Ground-state bootstrap of a Kerr oscillator with one-photon driving

A bosonic mode a has, with no cut-off on the number of quanta,
  H = 0.25a†³a³ + 0.5a†²a² − 4a†a + 2(a† + a) − 0.1(a†³a + a†a³).
Bound its lowest eigenvalue E₀ on both sides.

Bounds, including derived ones, are rounded outwards (lower ones down, upper ones up). Widths and growth factors come from the printed numbers, and keep two significant digits.

Means are taken in a ground state, averaged over complex conjugation, so they are real. The equation of motion is
  [a, H] = 0.75a†²a³ − 0.3a†²a + a†a² − 0.1a³ − 4a + 2
For y(m, n) = ⟨a†ᵐaⁿ⟩, stationarity is the recursion
  0.75(m − n) y(m + 2, n + 2) − 0.1(m − 3n) y(m + 2, n) + 0.25(m − n)(3m + 3n + 1) y(m + 1, n + 1) − 0.1(3m − n) y(m, n + 2) + 0.3n(n − 1) y(m + 1, n − 1) + 0.25(m − n)(m² + mn + n² − m − n − 16) y(m, n) − 0.3m(m − 1) y(m − 1, n + 1) − 2n y(m, n − 1) + 2m y(m − 1, n) + 0.1n(n − 2)(n − 1) y(m, n − 2) − 0.1m(m − 2)(m − 1) y(m − 2, n) = 0
Some of its first cases, as ⟨[O, H]⟩ = 0, are
  O = a: 0.75⟨a†²a³⟩ − 0.1⟨a³⟩ + 0.7⟨a†a²⟩ − 4⟨a⟩ + 2 = 0
  O = a²: 1.5⟨a†²a⁴⟩ − 0.2⟨a⁴⟩ + 3.5⟨a†a³⟩ − 0.6⟨a†²a²⟩ − 7⟨a²⟩ − 0.6⟨a†a⟩ + 4⟨a⟩ = 0
  O = a†a²: 0.75⟨a†³a⁴⟩ + 0.1⟨a†a⁴⟩ + 2⟨a†²a³⟩ − 3.6⟨a†a²⟩ − 2⟨a²⟩ + 4⟨a†a⟩ = 0
  O = a³: 2.25⟨a†²a⁵⟩ − 0.3⟨a⁵⟩ + 7.5⟨a†a⁴⟩ − 0.9⟨a†²a³⟩ − 7.5⟨a³⟩ − 1.8⟨a†a²⟩ + 6⟨a²⟩ − 0.6⟨a⟩ = 0
No operator lowers the ground energy, so ⟨O†[H, O]⟩ ≥ 0:
  O = a: −0.75⟨a†³a³⟩ + 0.4⟨a†a³⟩ − ⟨a†²a²⟩ + 4⟨a†a⟩ − 2⟨a⟩ ≥ 0
  O = a†: 0.75⟨a†³a³⟩ − 0.4⟨a†a³⟩ + 3.25⟨a†²a²⟩ − 0.6⟨a²⟩ − 2⟨a†a⟩ + 2⟨a⟩ − 4 ≥ 0
  O = a†a: 0.4⟨a†a³⟩ − 2⟨a⟩ ≥ 0
  O = a²: −1.5⟨a†⁴a⁴⟩ + 0.8⟨a†²a⁴⟩ − 3.5⟨a†³a³⟩ + 0.6⟨a†a³⟩ + 7⟨a†²a²⟩ − 4⟨a†a²⟩ ≥ 0
  O = a†²: 1.5⟨a†⁴a⁴⟩ − 0.8⟨a†²a⁴⟩ + 15.5⟨a†³a³⟩ − 4.6⟨a†a³⟩ + 32⟨a†²a²⟩ + 4⟨a†a²⟩ − 4.8⟨a²⟩ − 7⟨a†a⟩ + 8⟨a⟩ − 14 ≥ 0

For a short certificate, H equals −13.36 + v†Gv, where the positive pivots of G's Gaussian elimination show that it is a sum of squares:
  v = (a†a², a†a, a, a†, 1), G = [0.25, 0, −0.249, −0.1, 0.451; 0, 0.748, −0.589, 0.138, −2.89; −0.249, −0.589, 0.898, 0.1, 2.3; −0.1, 0.138, 0.1, 0.134, −0.438; 0.451, −2.89, 2.3, −0.438, 13.226], pivots ≈ 0.25, 0.75, 0.19, 0.0047, 0.042
So E₀ ≥ −13.36.

By themselves, squares O†O with O above degree 3 add nothing, since their leading terms can't cancel. They count in the rows that impose both ⟨O†O⟩ ≥ 0 and ⟨O†[H, O]⟩ ≥ 0. The table has the least and greatest ⟨H⟩ that the constraints allow, for all O up to a degree, from exactly checked semidefinite duals. The width between them is relative to 2.49, the best upper bound's gain over the best coherent state, whose energy is about −10.638.

constraints | free moments | lower | upper | width | seconds
squares only | 15 | −13.1308 | none | — | 0.02
both, degree 3 | 17 | −13.1308 | −13.00 | 0.053 | 0.07
both, degree 4 | 22 | −13.12967879 | −13.1258 | 0.0016 | 0.1
both, degree 5 | 27 | −13.12967879 | −13.12967878 | 4.0×10⁻⁹ | 0.3

A trial state with 70 oscillator states gives E₀ ≤ −13.12967878. With constraints left out at degree 4, each bound's distance from the opposite end of the best interval, [−13.12967879, −13.12967878], grows by the factor in brackets:

restriction | lower | upper
O above degree 3 only annihilates | −13.13016 (×48000) | −13.047 (×21)
O above degree 3 has at most one creation operator | −13.12982 (×14000) | −13.055 (×19)
⟨O†[H, O]⟩ ≥ 0 only to degree 3, stationarity kept | −13.1296808 (×200) | −13.088 (×11)
⟨O†O⟩ only to degree 3 | −13.12985 (×17000) | −13.107 (×5.8)

With ⟨H⟩ at most the trial state's energy, the constraints bound other means, beside uncertified values.

mean of | certified at degree 4 | an optimum with squares only
a†a | [2.92226, 2.92227] | 2.92
a†²a² | [6.37855, 6.37856] | 6.38
a† + a | [−3.11509, −3.11508] | −3.11
a†² + a² | [3.63572, 3.63573] | 3.63

The best coherent state, rounded to a = −1.5, gives E₀ ≤ −10.633. On the Fock states |1⟩, |2⟩, |3⟩, |4⟩, |5⟩,
  H = [−4, 2√2, −0.1√6, 0, 0; 2√2, −7, 2√3, −0.4√3, 0; −0.1√6, 2√3, −7.5, 4, −0.6√5; 0, −0.4√3, 4, −4, 2√5; 0, 0, −0.6√5, 2√5, 5],
and the vector (0.27, −0.77, 1, −0.62, 0.23) gives E₀ ≤ −13.01. The ratio ⟨a†²a²⟩/⟨a†a⟩² is in [0.7469, 0.7470], so the number distribution is narrower than Poisson's. The variance of a + a† is in [0.7764, 0.7766], below the vacuum's 1.